Positive kernels for the spin-½ chain with XX couplings (1/r)(3/4)^(r − 1) and short-range XX bonds

Each site n ∈ ℤ has a spin Sₙ of length ½ (ħ = 1), and

H = Σₙ Σᵣ J(r) (SˣₙSˣₙ₊ᵣ + SʸₙSʸₙ₊ᵣ) + Σₙ [−0.5 (SˣₙSˣₙ₊₁ + SʸₙSʸₙ₊₁)],

with J(r) = (1/r)(3/4)^(r − 1) for every r ≥ 1. Bound the ground-state energy per site, e, with no cut-off on the range.

Bounds are rounded outwards (lower ones down, upper ones up), and each term of a lower bound, such as the self-energy, is rounded down. Gaps and percentages come from the printed numbers.

For a block of ℓ adjacent spins with total spin T, let Q(ℓ) = (Tˣ)² + (Tʸ)² ≥ 0. Summed over positions, it holds each pair at distance r < ℓ with weight 2(ℓ − r), and each [(Sˣₙ)² + (Sʸₙ)²] with weight ℓ. Since J = 1, 3/8, 3/16, 27/256, 81/1280, 81/2048, … is convex, the numbers a(ℓ) = [J(ℓ − 1) − 2J(ℓ) + J(ℓ + 1)]/2 are positive: a(4) = 51/2560, a(5) ≈ 0.00923, a(6) ≈ 0.00480, a(7) ≈ 0.00269, …. Per site, the sum of a(ℓ)Q(ℓ) over ℓ ≥ 4 is ½G(0) [(Sˣₙ)² + (Sʸₙ)²] + Σᵣ G(r) [SˣₙSˣₙ₊ᵣ + SʸₙSʸₙ₊ᵣ], where G equals J for r ≥ 3 and continues inwards along a straight line, G(2) = 69/256, G(1) = 45/128 and G(0) = 111/256. G is called a positive kernel because this operator is nonnegative. Odd blocks have half-integer spin and Q ≥ 1/2, so it is even at least (1/2)[a(5) + a(7) + …] ≥ 0.0068.

Taking that operator out of H leaves J − G = 83/128 at r = 1 and 27/256 at r = 2, the short-range terms, and the self-energy −(111/512) [(Sˣₙ)² + (Sʸₙ)²] = −111/1024. Apart from that constant, this is the sum of the translates of

K = (19/256) (Sˣ₁Sˣ₂ + Sʸ₁Sʸ₂ + Sˣ₂Sˣ₃ + Sʸ₂Sʸ₃) + (27/256) (Sˣ₁Sˣ₃ + Sʸ₁Sʸ₃),

and so at least K's lowest level per site. The sectors of K begin at −27/512 ≈ −0.05273 for total Sᶻ = ±½ (3 states) and 0 for ±3/2 (1). So e ≥ −0.0528 − 0.1084 + 0.0068 = −0.1544.

A matrix-product state of bond dimension 24, with blocks of over 49 spins bounded piecewise by Cauchy–Schwarz, gives e ≤ −0.1264. It has ⟨Q(4)⟩ = 0.49, ⟨Q(5)⟩ = 0.52, ⟨Q(6)⟩ = 0.53, ⟨Q(7)⟩ = 0.53 and ⟨Q(12)⟩ = 0.54. Its Σ a(ℓ)[⟨Q(ℓ)⟩ − min Q(ℓ)] over 4 ≤ ℓ ≤ 49 is 0.0142, which is 51% of the gap from −0.1264 down to −0.1544.

Using only blocks with ℓ ≥ 6 gives G(0), …, G(4) ≈ 0.1819, 0.1582, 0.1345, 0.1107, 0.0870, so J − G ≈ 0.8418, 0.2405, 0.0768, 0.0185. Sharing each remaining term unevenly among its copies on five spins gives

K = 0.06 (Sˣ₁Sˣ₂ + Sʸ₁Sʸ₂) + 0.1109 (Sˣ₂Sˣ₃ + Sʸ₂Sʸ₃) + 0.1109 (Sˣ₃Sˣ₄ + Sʸ₃Sʸ₄) + 0.06 (Sˣ₄Sˣ₅ + Sʸ₄Sʸ₅) + 0.09 (Sˣ₁Sˣ₃ + Sʸ₁Sʸ₃) + 0.0605 (Sˣ₂Sˣ₄ + Sʸ₂Sʸ₄) + 0.09 (Sˣ₃Sˣ₅ + Sʸ₃Sʸ₅) + 0.0384 (Sˣ₁Sˣ₄ + Sʸ₁Sʸ₄) + 0.0384 (Sˣ₂Sˣ₅ + Sʸ₂Sʸ₅) + 0.0185 (Sˣ₁Sˣ₅ + Sʸ₁Sʸ₅).

The sectors of K begin at −0.09171 for total Sᶻ = ±½, −0.072 for ±3/2 and 0 for ±5/2. So e ≥ −0.0918 − 0.0455 (self-energy) + 0.0021 (odd blocks) − 0.0001 (rounding of the couplings) = −0.1353.

Below, couplings that fit in a cluster are bounded by minimizing over density matrices with equal left and right marginals. The longer ones are each set to their least value, −0.5 J(r), or absorbed in a kernel that equals J at those distances. It is the straight line, or an optimized one that may hold any squares of weighted sums of 25 adjacent spins and reweight the odd blocks. A gap is the distance to −0.1264 as a fraction of |e| ≈ 0.1264.

spins | ΣJ beyond the cluster | bond by bond | gap | straight line | gap | optimized | gap | its time
3 | 0.47 | −0.425 | 236% | −0.1544 | 22% | −0.149 | 18% | 0.1 s
4 | 0.29 | −0.331 | 162% | −0.1544 | 22% | −0.149 | 18% | 0.2 s
5 | 0.18 | −0.223 | 76% | −0.1342 | 6.2% | −0.1317 | 4.2% | 0.2 s
6 | 0.12 | −0.202 | 60% | −0.1307 | 3.4% | −0.1291 | 2.1% | 0.3 s
7 | 0.078 | −0.168 | 33% | −0.1285 | 1.7% | −0.1279 | 1.2% | 0.4 s
8 | 0.052 | −0.160 | 27% | −0.1285 | 1.7% | −0.1279 | 1.2% | 2 s

Altogether −0.1279 ≤ e ≤ −0.1264. The lower bound comes from the table's optimized entry for eight spins, by a separate certificate that is not printed. On eight spins the optimized kernel leaves a gap of 0.0015, 22 times smaller than the 0.0336 from bounding far bonds one by one. The kernels there, and the uncertified means of SˣₙSˣₙ₊ᵣ + SʸₙSʸₙ₊ᵣ, are:

r | J | straight-line G | optimized G | mean with the optimized G | in the trial state
0 | – | 0.061 | 0.065 | – | –
1 | 1.0 | 0.056 | 0.060 | −0.189 | −0.206
2 | 0.38 | 0.050 | 0.056 | −0.113 | −0.080
3 | 0.19 | 0.044 | 0.050 | 0.037 | 0.024
4 | 0.11 | 0.039 | 0.044 | 0.034 | 0.028
5 | 0.063 | 0.033 | 0.037 | 0.037 | −0.013
6 | 0.040 | 0.028 | 0.030 | −0.113 | −0.005
7 | 0.025 | 0.022 | 0.024 | −0.189 | 0.001